Quantum energy of scalar vibrations on the corner-sharing octahedral lattice at T = 1/10

The infinite corner-sharing octahedral lattice has sites A, B and C in each cell (r₁,r₂,r₃). The bonds are A–B, A–B(−1,0,0), A–B(0,0,−1), A–B(−1,0,−1), A–C, A–C(0,−1,0), A–C(0,0,−1), A–C(0,−1,−1), B–C, B–C(1,0,0), B–C(0,−1,0), B–C(1,−1,0) and their translates, where a bare letter means cell 0. Each site has one displacement u, with mass 4 on A and 1 on B, C. Bonds have energy ½κ(u − u′)², with κ = 1 on every bond. With ħ and Boltzmann's constant 1, bound W, the excess of the quantum over the classical mean energy per mode.

Bounds are rounded outwards (lower ones down, upper ones up), and the gaps between them come from the printed numbers.

W is the mean of g = T(y coth y − 1), y = 5√x, over the eigenvalues x = ω² of D, the matrix of force constants with each row divided by the mass of its site. As a sum of 2Tx/(x + ν²) over Matsubara frequencies ν, g(x) has derivatives of alternating sign. The absolute entries of D map the site weights (1, 4, 4) to (10, 52, 52), at most 13 times as much, so x ≤ 13.

Site A has eight springs to mass 1, so Dᵢᵢ = 2 and (D²)ᵢᵢ = 2² + 8×1/4 = 6.
Each of the two sites B and C has four springs to mass 4 and four springs to mass 1, so Dᵢᵢ = 8 and (D²)ᵢᵢ = 8² + 4×1/4 + 4×1 = 69.

For k = 0, 1, …, the moments mₖ = ⟨xᵏ⟩ begin 1, 6, 48, 424, 3933, 37771, 373172, 3775995. The means of (13 − x)xᵏ begin 7, 30, 200, 1579, 13358, 117851.

A Gauss, Radau or Lobatto rule replaces the spectrum by a few weighted nodes with the same moments up to order K, fixing none, one or both ends of x's range as nodes. The others are the roots of a polynomial that is orthogonal under the weight which vanishes at those ends. The rule integrates a Hermite interpolant of g, whose remainder has one sign, so rules with a node at 0 give lower bounds and the others upper bounds.
K = 1: Lobatto gives (7/13) g(0) + (6/13) g(13), so W ≥ 0.785.
   Gauss gives g(6), so W ≤ 1.125.
K = 2: Radau gives (1/4) g(0) + (3/4) g(8), so W ≥ 0.985.
   Radau gives (49/61) g(30/7) + (12/61) g(13) ≈ 0.7511 + 0.3350, so W ≤ 1.087.
K = 3: Lobatto gives (5/26) g(0) + (27/38) g(20/3) + (24/247) g(13) ≈ 0 + 0.846 + 0.165, so W ≥ 1.011.
   Gauss, from the roots of 3x² − 34x + 60, gives 0.4521 g((17 − √109)/3) + 0.5479 g((17 + √109)/3) ≈ 0.289 + 0.774, so W ≤ 1.063.
K = 4: Radau, from the roots of 120x² − 1623x + 4504, gives (263/2252) g(0) + 0.4368 g(3.899) + 0.44637 g(9.6257) ≈ 0 + 0.3876 + 0.6478, so W ≥ 1.035.
   Radau, from the roots of 500x² − 5053x + 7370, gives 0.3844 g(1.768) + 0.57544 g(8.3382) + 0.04018 g(13) ≈ 0.2171 + 0.7733 + 0.0684, so W ≤ 1.059.
K = 5: Lobatto, from the roots of 7370x² − 84940x + 178359, gives 0.07518 g(0) + 0.3707 g(2.761) + 0.5257 g(8.764) + 0.02837 g(13) ≈ 0 + 0.2709 + 0.7256 + 0.0483, so W ≥ 1.044.
   Gauss, from the roots of 1052x³ − 20124x² + 106303x − 117914, gives 0.3338 g(1.504) + 0.4387 g(7.047) + 0.2275 g(10.58) ≈ 0.1713 + 0.5384 + 0.3472, so W ≤ 1.057.
K = 6: Radau, from the roots of 117914x³ − 2385078x² + 13666090x − 18075835, gives 0.03140 g(0) + 0.3323 g(1.885) + 0.4565 g(7.502) + 0.1798 g(10.84) ≈ 0 + 0.1949 + 0.5795 + 0.2780, so W ≥ 1.0524.
   Radau, from the roots of 174313x³ − 3064756x² + 14888215x − 15562211, gives 0.3180 g(1.434) + 0.3425 g(6.361) + 0.3263 g(9.787) + 0.01320 g(13) ≈ 0.1586 + 0.3977 + 0.4778 + 0.0225, so W ≤ 1.0566.

Gaps are relative to the last row's midpoint, W ≈ 1.06, and some odd K are skipped.
K | W ≥ | W ≤ | gap/W
6 | 1.0524 | 1.0566 | 0.40%
7 | 1.0537 | 1.0562 | 0.24%
8 | 1.0546 | 1.0561 | 0.14%
10 | 1.05508 | 1.05570 | 0.058%
12 | 1.05539 | 1.05562 | 0.022%
14 | 1.055482 | 1.055582 | 0.0094%
16 | 1.055508 | 1.055557 | 0.0046%
These rules and 16 exact moments took 0.2 s. The Wigner–Kirkwood series begins 5 − 200/3 + 265000/189 − 1365625/42 ≈ −31174, with growing terms. Over a range of T, K = 8 gives:
T | W ≥ | W ≤
2/5 | 0.778584 | 0.778590
1/5 | 0.95682 | 0.95715
1/10 | 1.0546 | 1.0561
1/20 | 1.1038 | 1.1061
1/40 | 1.1285 | 1.1311

The derivatives of √x and ln x alternate too, so the K = 16 rules put the zero-point energy per mode at 1.15521 ≤ ⟨ω⟩/2 ≤ 1.15552. For the classical free energy T⟨ln(ω/T)⟩ they give only the upper bound 0.3061, since the lower rule has a node at ω = 0.